A conformal image of the disc, of degree 11 and with twofold symmetry

The region is the image of |z| < 1 under f = z + z³/4 + z⁵/20 + z⁷/28 + z⁹/36 + z¹¹/44. Bound the lowest eigenvalue λ of the continuum −∇² with a hard wall.

Bounds are rounded outwards (lower ones down, upper ones up). Gaps and percentages come from the printed bounds.

Here f′ = 1 + 3z²/4 + z⁴/4 + z⁶/4 + z⁸/4 + z¹⁰/4. As (1 − z²)f′ = 1 − z²/4 − z⁴/2 − z¹²/4 has a positive real part, f is close-to-convex and so one-to-one (Kaplan). Pulled back to the disc, with z = r exp(iθ), the problem is −∇²ψ = λ|f′|²ψ. The area is π(1 + 3/16 + 1/80 + 1/112 + 1/144 + 1/176) ≤ 1.22156π, so with j = 2.4048255…, Faber–Krahn gives λ ≥ j²/1.22156 ≥ 4.734. The trial state 1 − r² gives λ ≤ 1/(1/6 + 3/320 + 1/3360 + 1/8064 + 1/15840 + 1/27456) ≤ 5.664. The torsion function solves −∇²w₁ = |f′|² term by term:

source | term of w₁ | ∫source×w₁/π
1 | (1 − r²)/4 | 0.137811
9r⁴/16 | (1 − r⁶)/64 | 0.013345
r⁸/16 | (1 − r¹⁰)/1600 | 0.000603
r¹²/16 | (1 − r¹⁴)/3136 | 0.000326
r¹⁶/16 | (1 − r¹⁸)/5184 | 0.000204
r²⁰/16 | (1 − r²²)/7744 | 0.000140
3r²/2 × cos 2θ | (r² − r⁴)/8 × cos 2θ | 0.008879
3r⁶/8 × cos 2θ | (r² − r⁸)/160 × cos 2θ | 0.000904
r¹⁰/8 × cos 2θ | (r² − r¹²)/1120 × cos 2θ | 0.000163
r¹⁴/8 × cos 2θ | (r² − r¹⁶)/2016 × cos 2θ | 0.000102
r¹⁸/8 × cos 2θ | (r² − r²⁰)/3168 × cos 2θ | 0.000070
r⁴/2 × cos 4θ | (r⁴ − r⁶)/40 × cos 4θ | 0.000321
3r⁸/8 × cos 4θ | (r⁴ − r¹⁰)/224 × cos 4θ | 0.000133
r¹²/8 × cos 4θ | (r⁴ − r¹⁴)/1440 × cos 4θ | 0.000028
r¹⁶/8 × cos 4θ | (r⁴ − r¹⁸)/2464 × cos 4θ | 0.000019
r⁶/2 × cos 6θ | (r⁶ − r⁸)/56 × cos 6θ | 0.000125
3r¹⁰/8 × cos 6θ | (r⁶ − r¹²)/288 × cos 6θ | 0.000060
r¹⁴/8 × cos 6θ | (r⁶ − r¹⁶)/1760 × cos 6θ | 0.000014
r⁸/2 × cos 8θ | (r⁸ − r¹⁰)/72 × cos 8θ | 0.000058
3r¹²/8 × cos 8θ | (r⁸ − r¹⁴)/352 × cos 8θ | 0.000030
r¹⁰/2 × cos 10θ | (r¹⁰ − r¹²)/88 × cos 10θ | 0.000022

The last column adds up to m₁ ≤ 0.16336. The disc with the same torsional rigidity πm₁ has a lower level (Kohler-Jobin), so λ ≥ j²/√(8m₁) ≥ 5.0588. Iterate −∇²wₙ₊₁ = |f′|²wₙ exactly, with mₙ = ∫|f′|²wₙ/π and m₀ = area/π. Then wₙ has the energy m₂ₙ₋₁/m₂ₙ, an upper bound, and the variance m₂ₙ₋₂/m₂ₙ − (m₂ₙ₋₁/m₂ₙ)². From below, Payne–Rayner's (∫ψ)² ≥ (4π/λ)∫ψ² gives λ²ⁿ⁺¹ ≥ 4/m₂ₙ, and Temple can use λ₂ ≥ 9.46, twice Faber–Krahn's bound (Krahn–Szegő).

n | m₂ₙ₋₁ | m₂ₙ | variance | Payne–Rayner | Temple | upper | Temple's gap/upper | time so far
1 | 0.163359 | 0.0291581 | 10.51 | 5.1574 | 2.878 | 5.603 | 49% | 6 ms
2 | 0.00538447 | 0.00100105 | 0.196 | 5.2519 | 5.330 | 5.379 | 0.91% | 40 ms
3 | 0.000186414 | 3.47293×10⁻⁵ | 0.013 | 5.2850 | 5.3645 | 5.3677 | 0.060% | 0.1 s

The best mixtures of the first two, three and four iterates put λ in [5.344, 5.371], [5.36634, 5.36671] and [5.366672, 5.366675]. Against the last upper bound, Faber–Krahn is 12% too low, and Kohler-Jobin 5.7%.